Quenched free energy of a disordered Widom–Rowlinson chain

Two species share an infinite chain, one particle to a site, and unlike ones may not be neighbours. A step adds a site, with weight u or v for a particle of the first or second species, or w if it is empty. Steps are independently of type A with (u, v, w) = (1, 1, 3), B with (u, v, w) = (1, 3, 1) or C with (u, v, w) = (3, 1, 1), equally likely. Bound γ = lim ⟨ln Z⟩/N = −βf per step.

Bounds are rounded outwards (lower ones down, upper ones up), and the gaps between them come from the printed numbers.

The state is the last site: empty, first or second species. From the old state (row) to the new (column), the transfer matrices are A = [3 1 1; 3 1 0; 3 0 1], B = [1 1 3; 1 1 0; 1 0 3] and C = [1 3 1; 1 3 0; 1 0 1].

By Jensen, averaging Z itself bounds γ from above: (1/3)A + (1/3)B + (1/3)C = [5 5 5; 5 5 0; 5 0 5]/3 has the characteristic polynomial 27λ³ − 135λ² + 75λ + 125 and top eigenvalue (5 + 5√2)/3 ≈ 4.02369, so γ ≤ 1.3922. Multiplying each type's matrix by some c > 0 only adds ⟨ln c⟩ to γ, but can improve this annealed bound (Morita). Annealing shifts the types' frequencies to 0.400, 0.300 and 0.300, and c = (3, 4, 4) counters that. It gives [17 19 19; 17 19 0; 17 0 19]/3, with eigenvalue (18 + √647)/3 ≈ 14.4787, and subtracting (1/3) ln 3 + (1/3) ln 4 + (1/3) ln 4 leaves γ ≤ 1.3823. Such weights on runs of 2 and 3 steps give 1.38011 and 1.379796. From below, ln Z is convex in the entries' logarithms, so each entry may be replaced by its geometric mean: [1.44225 1.44225 1.44225; 1.44225 1.44225 0; 1.44225 0 1.44225] has eigenvalue 3.4819, and γ ≥ 1.2475.

End the product of matrices with the column e = (2, 1, 1), which doesn't change γ. A step M after the k steps W multiplies Z by a weighted mean of the ratios of WMe's components to We's, whatever came earlier. So the mean logarithms of the least and greatest ratio bound γ.
k = 0: Ae = (8, 7, 7): 4 to 7; Be = (6, 3, 5): 3 to 5; Ce = (6, 5, 3): 3 to 5. So (1/3) ln 4 + (2/3) ln 3 ≤ γ ≤ (1/3) ln 7 + (2/3) ln 5, or 1.194 ≤ γ ≤ 1.722.
k = 1: AAe = (38, 31, 31): 31/7 to 19/4; ABe = (26, 21, 23): 3 to 23/7; ACe = (26, 23, 21): 3 to 23/7; BAe = (36, 15, 29): 5 to 6; BBe = (24, 9, 21): 3 to 21/5; BCe = (20, 11, 15): 3 to 11/3; CAe = (36, 29, 15): 5 to 6; CBe = (20, 15, 11): 3 to 11/3; CCe = (24, 21, 9): 3 to 21/5. So 1.255 ≤ γ ≤ 1.444.
k = 2: AAAe = (176, 145, 145): 88/19 to 145/31; AABe = (122, 99, 101): 99/31 to 101/31; AACe = (122, 101, 99): 99/31 to 101/31; ABAe = (152, 123, 137): 76/13 to 137/23; ABBe = (102, 81, 93): 27/7 to 93/23; ABCe = (86, 71, 75): 75/23 to 71/21; ACAe = (152, 137, 123): 76/13 to 137/23; ACBe = (86, 75, 71): 75/23 to 71/21; ACCe = (102, 93, 81): 27/7 to 93/23; BAAe = (162, 69, 131): 9/2 to 23/5; BABe = (116, 47, 95): 47/15 to 95/29; BACe = (112, 49, 89): 89/29 to 49/15; BBAe = (138, 51, 123): 17/3 to 41/7; BBBe = (96, 33, 87): 11/3 to 29/7; BBCe = (76, 31, 65): 65/21 to 31/9; BCAe = (110, 65, 81): 27/5 to 65/11; BCBe = (68, 35, 53): 35/11 to 53/15; BCCe = (72, 45, 51): 17/5 to 45/11; CAAe = (162, 131, 69): 9/2 to 23/5; CABe = (112, 89, 49): 89/29 to 49/15; CACe = (116, 95, 47): 47/15 to 95/29; CBAe = (110, 81, 65): 27/5 to 65/11; CBBe = (72, 51, 45): 17/5 to 45/11; CBCe = (68, 53, 35): 35/11 to 53/15; CCAe = (138, 123, 51): 17/3 to 41/7; CCBe = (76, 65, 31): 65/21 to 31/9; CCCe = (96, 87, 33): 11/3 to 29/7. So 1.349 ≤ γ ≤ 1.417.

Gaps are relative to the plain annealed bound's excess over the last row's midpoint, 0.0125.
k | sequences | γ ≥ | γ ≤ | gap | time
2 | 27 | 1.349 | 1.417 | 544% | <0.01 s
3 | 81 | 1.366 | 1.392 | 208% | <0.01 s
4 | 243 | 1.3748 | 1.3848 | 80% | <0.01 s
5 | 729 | 1.3777 | 1.3817 | 32% | <0.01 s
6 | 2,187 | 1.3789 | 1.3805 | 13% | 0.01 s
7 | 6,561 | 1.37944 | 1.38002 | 4.6% | 0.03 s
8 | 19,683 | 1.37961 | 1.37985 | 1.9% | 0.1 s
10 | 177,147 | 1.379714 | 1.379748 | 0.27% | 1 s

The periodic chain ABC = [21 27 17; 17 24 13; 19 21 16] grows at 1.3540 per step, below γ. Long pure stretches, with eigenvalues 2 + √7, 4.0861 and 4.0861, give 1.4504, above γ.